Bounds from concavity in the Kondo lattice model on the chain at n = 2/3

Spin-½ electrons move on an infinite one-dimensional lattice. Each site i also has a localized spin ½, labelled i′. The bonds are j–(j+1). Each site has two bonds.

  H = −Σ_bonds t T_ij + Σ_sites J_K S_i·S_i′,

with T_ij = Σ_σ (c†_iσ c_jσ + h.c.), n_i = n_i↑ + n_i↓ and S_i the spin at i. Here t = 1 and J_K = 2. There are n = 2/3 electrons per site, and e is the ground-state energy per site. What do energy bounds at other values of J_K prove about w = ⟨∂H/∂J_K⟩ per site, in any ground state at J_K = 2?

Bounds on e and w are rounded outwards (lower ones down, upper ones up). Gaps come from the printed numbers.

Here w = ⟨S_i·S_i′⟩, averaged over equivalent terms. The ground state at J_K = 2 is a trial state at any other J_K, so e(J_K) ≤ e(2) + (J_K − 2)w. A lower bound at a larger J_K therefore limits w from below, and one at a smaller J_K from above.

Lower bounds come from Anderson's argument. In a symmetry-averaged state equivalent terms have equal means, so one cell of H − μ Σ n_i has the same mean as any cluster operator h with the same total coefficient for each type of term. That mean is at least the lowest level of h over all particle numbers. The coefficients are optimized on the sites 0 1 2, and then on 0 1 2 3 4, there with T_ij and S_i·S_j allowed on further pairs, in 2 s a point. Upper bounds are from matrix-product states of bond dimension up to 56. The gap between the two is given relative to the energy that the upper bound gains over uncorrelated sites, filled at random so as to minimize just the on-site terms.

At J_K = 2, with sites numbered from 1 as listed, the coefficients on three sites, at μ = −1.16, round to
  h = −(T_12 + T_23)/2 + 0.66(S_1·S_1′ + S_3·S_3′)/2 + 1.34 S_2·S_2′ + 0.42(n_1 + n_3)/2 + 0.74 n_2.
With 0, 1, 2, … electrons the lowest levels are about 0.00, −0.78, −0.861, −0.836, −0.40, 0.30, 2.32. The proved minimum gives e ≥ −0.8615 − 1.16 × 2/3 ≥ −1.635.

At J_K = 4, the coefficients on three sites, at μ = −2.77, round to
  h = −(T_12 + T_23)/2 + 1.99(S_1·S_1′ + S_3·S_3′)/2 + 2.01 S_2·S_2′ + 1.51(n_1 + n_3)/2 + 1.26 n_2.
The levels are about 0.00, −0.669, −0.668, −0.47, 1.02, 2.54, 5.54. The proved minimum gives e ≥ −0.6688 − 2.77 × 2/3 ≥ −2.516. A separate certificate, not shown, has less rounded coefficients, and its own minimum over all particle numbers gives −2.515.

The table's other lower bounds, including all those on 5 sites, come from separate certificates that are not shown. Unless stated otherwise, what follows uses the better lower bound in each row.
J_K | lower bound, 3 sites | lower bound, 5 sites | upper bound | uncorrelated sites | gap
0 | −1.334 | −1.155 | – | – | –
0.5 | −1.345 | −1.174 | – | – | –
1 | −1.386 | −1.239 | −1.194 | −0.500 | 6.5%
1.5 | −1.475 | −1.370 | – | – | –
2 | −1.635 | −1.552 | −1.519 | −1.000 | 6.4%
3 | −2.057 | −1.979 | – | – | –
4 | −2.515 | −2.440 | −2.412 | −2.000 | 6.8%
6 | −3.466 | −3.397 | – | – | –
8 | −4.438 | −4.373 | – | – | –

The chords from J_K = 2 are:
  to 0: w ≤ (−1.519 + 1.155)/2 ≤ −0.182
  to 0.5: w ≤ (−1.519 + 1.174)/1.5 ≤ −0.230
  to 1: w ≤ (−1.519 + 1.239) ≤ −0.280
  to 1.5: w ≤ (−1.519 + 1.370)/0.5 ≤ −0.298
  to 3: w ≥ (−1.979 + 1.519) ≥ −0.460
  to 4: w ≥ (−2.440 + 1.519)/2 ≥ −0.461
  to 6: w ≥ (−3.397 + 1.519)/4 ≥ −0.470
  to 8: w ≥ (−4.373 + 1.519)/6 ≥ −0.476
So −0.460 ≤ w ≤ −0.298, from J_K = 3 and 1.5. The trial state has −0.398 (uncertified). With three sites the range is −0.487 to −0.133.

At J_K = 1 the best chords go to 1.5 and 0.5: w ≥ (−1.370 + 1.194)/0.5 ≥ −0.352 and w ≤ (−1.194 + 1.174)/0.5 ≤ −0.040, against −0.215 in the trial state.
At J_K = 4 the best chords go to 8 and 3: w ≥ (−4.373 + 2.412)/4 ≥ −0.491 and w ≤ (−2.412 + 1.979) ≤ −0.433, against −0.471 in the trial state.
Thus w falls by at least 0.081 from J_K = 1 to 4. Concavity also fills in the table: e(2.5) is at least the average of −1.552 and −1.979, so at least −1.766, and at most −1.519 + 0.5 × (−0.298) ≤ −1.668.